Zero-point energy of CuSH with the exact kinetic energy

In CuSH, let ρ₁ and ρ₂ be the vectors from the central S to Cu and H, in units of 2.136 and 1.346 Å, and θ the angle between them. Put uᵢ = 1/|ρᵢ|, zᵢ = 1 − uᵢ and d = cos θ + 0.073. With the commonest isotopes and the centre of mass removed, in cm⁻¹,

H = −0.05871∇₁² − 9.233∇₂² − (0.3399∇₁ + 0.5395∇₂)² + V₁ + V₂ + (0.05871u₁² + 9.233u₂²)(1030d²) + W,
V₁ = 200000z₁² − 237000z₁³ + 7000000z₁⁶,
V₂ = 185000z₂² − 57000z₂³ + 30000z₂⁶,
W = 6300z₁z₂ − 5300z₁u₂d − 5500z₂u₂d.

The potential was fitted to B3LYP/def2-TZVPP gradients near equilibrium, except for the sixth powers, which were added to keep each Vᵢ above most of its quadratic term. The rounded numbers define H. Bound the lowest of its levels E₀ ≤ E₁ ≤ … with zero angular momentum. All claims are about this model, not about experiment.

Bounds, including any figure marked "at least", are rounded outwards (lower ones down, upper ones up), and the coefficients of inequalities in the safe direction. Gaps and percentages come from the printed bounds.

Three steps lead to a solvable operator below H. The term with the sum of gradients is the central S atom's kinetic energy, which is nonnegative and is dropped. By Sturm's theorem V₁ ≥ 163000z₁² and V₂ ≥ 151000z₂². And completing squares, 6300z₁z₂ ≥ −11400z₁² − 871z₂², −5300z₁u₂d ≥ −6920z₁² − 110·9.233u₂²d² and −5500z₂u₂d ≥ −7450z₂² − 110·9.233u₂²d²; the bend on the other bond is lowered by the same 220d², to match.

At zero angular momentum ψ depends only on the lengths ρᵢ and on c = cos θ, and on ρ₁ρ₂ψ each −∇ᵢ² acts as −∂²/∂ρᵢ² + uᵢ²L², with L² = −∂_c(1 − c²)∂_c. What is left therefore separates, since both bonds see the same angular operator L² + 810d². Its lowest levels λ are at least 27.62 and 83.34, as found in Legendre polynomials with the potential among high degrees replaced by its minimum.

Each bond is then a Kratzer problem k(−∂²/∂ρ² + λu²) + Dz², with levels D(1 − g/n²) for g = D/k and n = v + ½ + √(g + λ + ¼), v = 0, 1, …. For S–Cu, k = 0.05871 and D = 163000 − 11400 − 6920 = 144680, so g ≈ 2464320 and the lowest has n − √g ≈ 0.508877 and an energy of at least 93.75. For S–H, k = 9.233 and D = 151000 − 871 − 7450 = 142679, so g ≈ 15453.2 and the lowest has n − √g ≈ 0.612048 and an energy of at least 1394.66. Adding the two bonds' energies at the same λ, for quanta (v₁, v₂, angular), gives E₀ ≥ 1488.41 from (0, 0, 0), E₁ ≥ 1672.38 from (1, 0, 0), E₂ ≥ 1856 from (2, 0, 0) and E₃ ≥ 1996.35 from (0, 0, 1) (100 ms).

That bound on E₀ is 308 under the best upper bound below, or 17% of E₀. In the best trial state below (uncertified), the central atom's kinetic energy accounts for 85 of it, the lowered stretching curves for 137 and the cross terms for 68; the other 18 is gained by relaxing the state.

Temple's inequality needs a bound on E₁ above E₀ ≈ 1796.1, and 1672.38 is below it. Call the separable operator H₀. The levels of H₀ + t(H − H₀) rise with t, so a lower bound at one t holds at all larger t, and for H. If at some t a level's Ritz value is under the known bound on the next, Lehmann's method bounds that level and all lower ones from below. Starting from the separable state (0, 0, 1), with 520 functions (23 s):

t | known | Ritz value of the level beneath, at this t | new bounds
0.16 | E₃ ≥ 1996.35 | 1974.5 | E₂ ≥ 1974.4
0.56 | E₂ ≥ 1974.4 | 1957.5 | E₁ ≥ 1957.4

Now take ρ₁^1071.9 exp(−1071ρ₁) ρ₂^139.5 exp(−139ρ₂) (1 − cos θ)^17(1 + cos θ)^14 times a polynomial in ρ₁, ρ₂ and cos θ. All integrals are rational multiples of its norm (3.4 s). The Ritz energy ε is an upper bound, and with E₁ ≥ 1957.4 and the variance σ², Temple's lower bound is ε − σ²/(1957.4 − ε), provided that the denominator is positive.

degree | functions | ε | σ² | Temple's bound | gap/E₀
0 | 1 | 1805 | 9004 | 1745 | 3.3%
2 | 10 | 1796.4 | 1324 | 1788.1 | 0.46%
4 | 35 | 1796.08 | 25.26 | 1795.91 | 0.0095%
6 | 84 | 1796.070 | 1.999 | 1796.057 | 0.00072%
8 | 165 | 1796.0695 | 0.2837 | 1796.0676 | 0.00011%
10 | 286 | 1796.06938 | 0.05521 | 1796.06902 | 2.0×10⁻⁵%

So 1796.06902 ≤ E₀ ≤ 1796.06938 for CuSH. The harmonic frequencies of this H are 2654.2, 606.5 and 369.4, and half their sum, 1815.05, is too high by at least 18. The best state has ⟨z₁⟩ = 0.00163, ⟨z₂⟩ = 0.0104 and ⟨d⟩ = 0.0020, uncertified.

Gaps and ratios use the printed bounds unless stated. Intermediate decimals and uncertified values are each rounded from full precision. The final lower bound is the row of degree 10.